The one-dimensional soft-Coulomb model of [He–H–H–He]²⁺

Four electrons on a continuous line repel by w(r) = 1/√(r² + 1), in atomic units. Fixed nuclei of charges 2, 1, 1 and 2 at x = −6, −2, 2 and 6 attract each with v(x) = −2/√((x + 6)² + 1) − 1/√((x + 2)² + 1) − 1/√((x − 2)² + 1) − 2/√((x − 6)² + 1). E is the lowest singlet. Nuclear repulsion is not included.

Bounds, including those on v and orbital energies, are rounded outwards (lower ones down, upper ones up). Gaps come from the printed numbers.

Cutting the line at ±13 with Neumann conditions can only lower E, and v ≥ −0.546 outside. With one, two, three or four electrons out there, their repulsion dropped and the rest bounded as below, the energy is at least −5.345 − 0.546 = −5.891, −3.994 − 2 × 0.546 = −5.086, −2.041 − 3 × 0.546 = −3.679 or −4 × 0.546 = −2.184. So a lower bound for |x| < 13 holds on the whole line, up to −5.891.

At the nuclei, v(2) = −2/√65 − 1/√17 − 1 − 2/√17 = −1.976 and v(6) = −2/√145 − 1/√65 − 1/√17 − 2 = −2.533. Inside the cuts, orbitals 1 to 6 have energies of at least −2.041, −2.041, −1.725, −1.643, −1.384, −1.279. Dropping w gives E ≥ −2 × 2.041 − 2 × 2.041 = −8.164.

A preliminary trial state gives E ≤ −6.47. Bazley's inequality w ≥ P[P(w + c)⁻¹P]⁻¹P − c holds for any projection P and shift c > 0. If P keeps the orbital products with energy under the cutoff −6.47 + 6c, all others stay at or above −6.47, and a finite matrix gives the bound. Projected singly, the pairs in the orbitals (1,1,2,2), even or odd under exchange, would trade means for harmonic means:
pair | number | ⟨w⟩ | 1/⟨1/(w + 0.05)⟩ − 0.05
(1,1) even | 1 | 0.411 | 0.180
(1,2) odd | 3 | 0.411 − 0.323 ≈ 0.088 | 0.087
(1,2) even | 1 | 0.411 + 0.323 ≈ 0.734 | 0.659
(2,2) even | 1 | 0.412 | 0.180
First order is about −8.164 + 0.411 + 3 × 0.088 + 0.734 + 0.412 ≈ −6.343. The cutoff −6.17 keeps 200 singlets and gives −6.502. The best trial state's main configurations in the first eight orbitals have these uncertified weights.
orbitals | energy | in that matrix's lowest state | in the best trial state
(1,1,2,2) | −2 × 2.041 − 2 × 2.041 = −8.164 | 0.5231 | 0.4871
(1,2,2,3) | −2.041 − 2 × 2.041 − 1.725 = −7.848 | 0.2787 | 0.2909
(1,1,2,4) | −2 × 2.041 − 2.041 − 1.643 = −7.766 | 0.1093 | 0.1161
(1,2,3,4) | −2.041 − 2.041 − 1.725 − 1.643 = −7.450 | 0.0247 | 0.0308
(1,1,2,6) | −2 × 2.041 − 2.041 − 1.279 = −7.402 | 0.0103 | 0.0103
(1,1,3,3) | −2 × 2.041 − 2 × 1.725 = −7.532 | 0.0086 | 0.0102
(2,2,4,4) | −2 × 2.041 − 2 × 1.643 = −7.368 | 0.0066 | 0.0076
all others | – | 0.0387 | 0.0470

Rayleigh–Ritz with walls at ±13 gives upper bounds, and gaps are relative to w's effect, 1.67.
c | cutoff | Neumann states | lower | upper | gap | time
0.05 | −6.17 | 200 | −6.502 | −6.486 | 0.96% | 0.099 s
0.15 | −5.57 | 497 | −6.4958 | −6.4889 | 0.41% | 0.23 s
0.3 | −4.67 | 1386 | −6.4927 | −6.4898 | 0.17% | 1.1 s
So −6.4927 ≤ E ≤ −6.4898. Removing electrons in turn (the least spin is lowest, by Lieb–Mattis) leaves [He–H–H–He]³⁺ in [−5.34459, −5.34428], costing 1.14521 to 1.14842, then [He–H–H–He]⁴⁺ in [−3.99358, −3.99357], costing 1.35070 to 1.35102, then [He–H–H–He]⁵⁺ in [−2.04084, −2.04083], costing 1.95273 to 1.95275.

Moving the four nuclei gives:
spacings | nuclear repulsion | that plus E
3, 3, 3 | 5w(3) + 4w(6) + 4w(9) = 2.6805 | [−4.5486, −4.5441]
3.5, 3.5, 3.5 | 5w(3.5) + 4w(7) + 4w(10.5) = 2.3185 | [−4.4978, −4.4932]
4, 4, 4 | 5w(4) + 4w(8) + 4w(12) = 2.040999 | [−4.4518, −4.4488]
4.5, 4.5, 4.5 | 5w(4.5) + 4w(9) + 4w(13.5) = 1.8219 | [−4.4200, −4.4120]
5.5, 5.5, 5.5 | 5w(5.5) + 4w(11) + 4w(16.5) = 1.4986 | [−4.379, −4.367]
The total rises at each step outwards.